An expectation value from energy bounds for a well between two plateaus

A particle on the line has H = −d²/dx² + V with V = −2 tanh⁴x + 60 tanh²x − 4 tanh x (ħ²/2m = 1). E₀ is its lowest energy. Enclose ⟨tanh x⟩₀, the average in the eigenstate of energy E₀.

Bounds are rounded outwards (lower ones down, upper ones up). Gaps and percentages come from the rounded numbers as printed.

Put t = tanh x ∈ (−1, 1), so that t′ = 1 − t² and V = −2t⁴ + 60t² − 4t, which tends to 62 on the left and 54 on the right.

If H + λO ≥ e, then E₀ + λ⟨O⟩₀ ≥ e. With an upper bound on E₀, each sign of λ bounds ⟨O⟩₀ from one side. Here O = t. Take ψ = φ = e^(x/4) (sech x)^(29/4), so that ψ′/φ = 1/4 − 29t/4. Averaging over the normalized φ², (n + 29/2)⟨tⁿ⁺¹⟩ = n⟨tⁿ⁻¹⟩ + (1/2)⟨tⁿ⟩, so ⟨t⟩ = 1/29, ⟨t²⟩ = 59/899 and ⟨t⁴⟩ = 113/9889. Then
  kinetic = ⟨841t²/16 − 29t/8 + 1/16⟩ = 1711/496 − 1/8 + 1/16 = 105/31
  potential = ⟨−2t⁴ + 60t² − 4t⟩ = −226/9889 + 3540/899 − 4/29 = 37350/9889
and E₀ ≤ 105/31 + 37350/9889 = 70845/9889 < 7.165. That decimal is used below.

For real W(x), integrating ‖ψ′ + Wψ‖² by parts gives H = A†A + U, with A = d/dx + W and U = V + W′ − W². As A†A ≥ 0, H ≥ inf U, and a number lies under U if the difference can be written with no negative term.

With λ = 2, V becomes −2t⁴ + 60t² − 2t. For W = 57t/8 − 11/80,
  W′ = 57/8 − 57t²/8 and W² = 3249t²/64 − 627t/320 + 121/6400
  U = −2t⁴ + 135t²/64 − 13t/320 + 45479/6400
  U − 71/10 = −2t⁴ + 135t²/64 − 13t/320 + 39/6400 = (13/192)(t − 3/10)² + 2t²(t + 1)(1 − t) + t²/24 ≥ 0
so H + 2O ≥ 71/10 = 7.1. Hence ⟨O⟩₀ ≥ (71/10 − 7.165)/2 = −13/400 > −0.033.

With λ = −2, V becomes −2t⁴ + 60t² − 6t. For W = 57t/8 − 17/40,
  W′ = 57/8 − 57t²/8 and W² = 3249t²/64 − 969t/160 + 289/1600
  U = −2t⁴ + 135t²/64 + 9t/160 + 11111/1600
  U − 104/15 = −2t⁴ + 135t²/64 + 9t/160 + 53/4800 = (243/3392)(t + 53/135)² + 2t²(t + 1)(1 − t) + 2t²/53 ≥ 0
so H − 2O ≥ 104/15 > 6.933. Hence ⟨O⟩₀ ≤ (104/15 − 7.165)/(−2) = 139/1200 < 0.116.

So −0.033 ≤ ⟨tanh x⟩₀ ≤ 0.116, a gap of 59% of the observable's standard deviation (0.254). Numerically (uncertified) ⟨tanh x⟩₀ ≈ 0.0384. On the same scale the lower bound misses it by 28%, and the upper by 31%.